Orientation of BrMgI in 100 kV/cm and 8 GW/cm²

Treat BrMgI as a rigid linear rotor with B = 0.4345 GHz. A static field of 100 kV/cm acts on its dipole of 0.4 D, and a nonresonant laser of 8 GW/cm², polarized along that field, acts on its polarizability anisotropy of 6.2 Å³ (B3LYP/def2-TZVPPD). The coupling is 0.5034 GHz per D·kV/cm and 0.3163 GHz per Å³·GW/cm². In units of B, rounded, with constants dropped and nuclear spin ignored,

H = J² − 46.3 cos θ − 36.1 cos²θ,

where θ is the angle between axis and field. The angular momentum J has projection M = 0 on the field. Bound the lowest energy E in this sector, and its ⟨cos θ⟩. All claims are about this model, not about experiment.

Bounds, including derived ones and the tabulated min U and max U, are rounded outwards (lower ones down, upper ones up). Slacks come from the printed numbers.

Put c = cos θ and write the state's θ dependence as f(c). Then H takes f to −(1 − c²)f″ + 2cf′ + (−46.3c − 36.1c²)f. Dropping the derivatives gives E ≥ −82.40, from c = 1. The field-free state f = 1 has ⟨c⟩ = 0 and ⟨c²⟩ = 1/3, so E ≤ −12.03.

For f = exp(∫W dc) the local energy is

U = −46.3c − 36.1c² + 2cW − (1 − c²)(W′ + W²),

and Barta's inequalities put E between its least and greatest values on [−1, 1]. The least is concave in W, so finding a good polynomial W is a convex problem.

W = 7.3 gives U = −53.29 − 31.7c + 17.19c², with minimum −67.9045 at c = 0.92.

W = 7.8802 − 0.5944c gives U ≈ −61.503152 − 21.171618c + 23.861041c² − 9.367982c³ + 0.353311c⁴, with minima −67.82848 at c = 0.87 and −67.82840 at c = 1.

W = 8.15744 − 1.16461c + 0.2954c² gives U ≈ −65.3792174 − 11.5754476c + 20.7742653c² − 17.1308208c³ + 6.0884708c⁴ − 0.6880516c⁵ + 0.0872612c⁶, with minima −67.823819 at c = 0.78 and −67.823831 at c = 0.96.

In the table, Ritz's upper bound uses a polynomial f of one degree more than W. Degree 25 gives E ≤ −67.82349944, which is 55.8 below the field-free state's energy. Slack is the distance from min U up to that bound, relative to 55.8. The moments are those of the dual optimum, an uncertified distribution on the lowest points of U.

degree of W | min U | slack | max U | Ritz | ⟨c⟩ | ⟨c²⟩ | time
0 | −67.905 | 0.15% | −4 | −42 | 0.934 | 0.872 | 40 ms
1 | −67.8285 | 0.0090% | −6 | −57 | 0.932 | 0.873 | 50 ms
2 | −67.82384 | 0.00061% | −9 | −63.6 | 0.932 | 0.874 | 70 ms
3 | −67.823533 | 6.0×10⁻⁵% | −11 | −66.3 | 0.932 | 0.874 | 100 ms
5 | −67.82349995 | 9.1×10⁻⁷% | −15 | −67.724 | 0.932 | 0.874 | 200 ms

The state of degree 25 has ⟨c⟩ = 0.932 and ⟨c²⟩ = 0.874. Altogether −67.82349995 ≤ E ≤ −67.82349944, or about −29.47 GHz for BrMgI. Barta's lower bound is closer than Ritz's upper one in every row. The constant W = 46.3/2 would make U flat, and the bound exact, if the cos²θ coupling were W² ≈ 536 in place of 36.1.

E is concave in the coupling x = 46.3 of cos θ, with slope −⟨cos θ⟩. Lower bounds on either side (each from its own W), with the Ritz bound at x (rounded up), therefore enclose the slope. W of degree 0 gives E ≥ −58.59 at x = 36.3 and E ≥ −77.26 at 56.3, so (−58.59 + 67.82)/10 ≤ ⟨cos θ⟩ ≤ (−67.82 + 77.26)/10, or 0.923 ≤ ⟨cos θ⟩ ≤ 0.944. W of degree 1 gives E ≥ −65.034 at x = 43.3 and E ≥ −70.627 at 49.3, so (−65.034 + 67.823)/3 ≤ ⟨cos θ⟩ ≤ (−67.823 + 70.627)/3, or 0.9296 ≤ ⟨cos θ⟩ ≤ 0.9347. W of degree 5 gives E ≥ −67.7302819 at x = 46.2 and E ≥ −67.9167214 at 46.4, so (−67.7302819 + 67.8234994)/0.1 ≤ ⟨cos θ⟩ ≤ (−67.8234994 + 67.9167214)/0.1, or 0.932175 ≤ ⟨cos θ⟩ ≤ 0.932220. The mean dipole of BrMgI along the field is between 0.372870 and 0.372888 D.

Gaps and ratios use the printed bounds unless stated. Intermediate decimals and uncertified values are each rounded from full precision. The final lower bound is the table's at degree 5.